A particle in a hexomino

A · · · ·
B C D E F

A to F are unit squares. Bound the lowest eigenvalue λ of the continuum −∇² in the lettered region, with ψ = 0 on its walls. Then bound the probabilities of some well-occupied squares.

Bounds, including those on probabilities, are rounded outwards (lower ones down, upper ones up). Gaps and the probabilities' ranges come from the printed bounds.

Enlarging the region lowers λ, so the enclosing 5×2 box gives λ ≥ π²(1/25 + 1/4) ≥ 2.862. Rounding it into a disc of the same area 6 also lowers it (Faber–Krahn), so λ ≥ 2.4048²π/6 ≥ 3.028. Along a wall-to-wall chord of length ℓ, the kinetic energy is at least π²/ℓ² per unit probability. Summed over the axis-parallel chords through a point, 1/ℓ² is 1/25 + 1/4 = 29/100 in B; 1/25 + 1 = 26/25 in C, D, E and F; 1/4 + 1 = 5/4 in A. So λ ≥ 29π²/100 ≥ 2.862.

The inscribed 5×1 rectangle BCDEF gives λ ≤ 26π²/25 ≤ 10.27. A better trial state mixes the normalized ground states of two rectangles, each extended by zero: u₁ on BCDEF (5×1, level 10.27) and u₂ on AB (1×2, level 12.34). Where they overlap, (∫uᵢuⱼ, ∫∇uᵢ·∇uⱼ) is (0.104, 0.300) for u₁u₂. These are rounded to the safe side, and ψ = 10u₁ + 3u₂ has ∫ψ² ≥ 115.24 and ∫|∇ψ|² ≤ 1156.06, so λ ≤ 10.04.

Hersch's method gives each shared edge its own number p, and adds p∫ψ² over that edge to the energy on one side and −p∫ψ² on the other, which changes nothing in total. Each square then separates into intervals with these Robin coefficients at their ends (∞ at walls), and λ is at least the lowest square's level. The table gives each interval's two coefficients and its ground state, with rounded constants and coordinates measured within the square, and adds up the exact levels, each rounded down.

square | x ends: ground state | y ends: ground state | level ≥
A | (∞, ∞): sin(πx) | (−1.3, ∞): sinh(0.978(1−y)) | 9.86 − 0.96 = 8.90
B | (∞, 1.1): sin(2.06x) | (∞, 1.3): sin(2.12y) | 4.24 + 4.49 = 8.73
C | (−1.1, 1.1): exp(−1.1x) | (∞, ∞): sin(πy) | −1.21 + 9.86 = 8.65
D | (−1.1, 1.1): exp(−1.1x) | (∞, ∞): sin(πy) | −1.21 + 9.86 = 8.65
E | (−1.1, 1.3): sinh(1.08(1−x) + 1.2) | (∞, ∞): sin(πy) | −1.16 + 9.86 = 8.70
F | (−1.3, ∞): sinh(0.978(1−x)) | (∞, ∞): sin(πy) | −0.96 + 9.86 = 8.90

Hence λ ≥ 8.65, set by C and D. Subdividing tightens this. Each row below uses the optimal p on its grid for the lower bound, and Rayleigh–Ritz with piecewise biquadratic functions for the upper one. Graded parts grow as 1:3:5:… from both ends.

parts per side | numbers p | functions | lower | upper | gap/upper | time
1 | 5 | 11 | 8.74 | 9.60 | 9.0% | 10 ms
2 equal | 34 | 69 | 8.93 | 9.46 | 5.6% | 20 ms
4 equal | 164 | 329 | 9.15 | 9.39 | 2.6% | 30 ms
8 equal | 712 | 1425 | 9.26 | 9.37 | 1.2% | 90 ms
8 graded | 712 | 1425 | 9.309 | 9.361 | 0.56% | 90 ms
16 graded | 2960 | 5921 | 9.343 | 9.359 | 0.17% | 0.4 s

The certificate's 8.65 closes 89% of the gap between Faber–Krahn's 3.028 and the upper bound 9.359.

Add a potential ±v where the ground state has probability P. As a trial state it gives λ(±v) ≤ λ ± vP, so with λ ≤ 9.359, Hersch's lower bounds on λ(+v) and λ(−v) confine P.

place | v | λ(+v) ≥ | λ(−v) ≥ | proved range of P | best trial state
B | 1 | 9.770 | 8.795 | 41.1% to 56.4% | 49.3%
C | 1 | 9.591 | 9.011 | 23.2% to 34.8% | 28.9%
A | 1 | 9.456 | 9.176 | 9.7% to 18.3% | 13.6%
D | 2 | 9.410 | 9.024 | 2.5% to 16.8% | 6.6%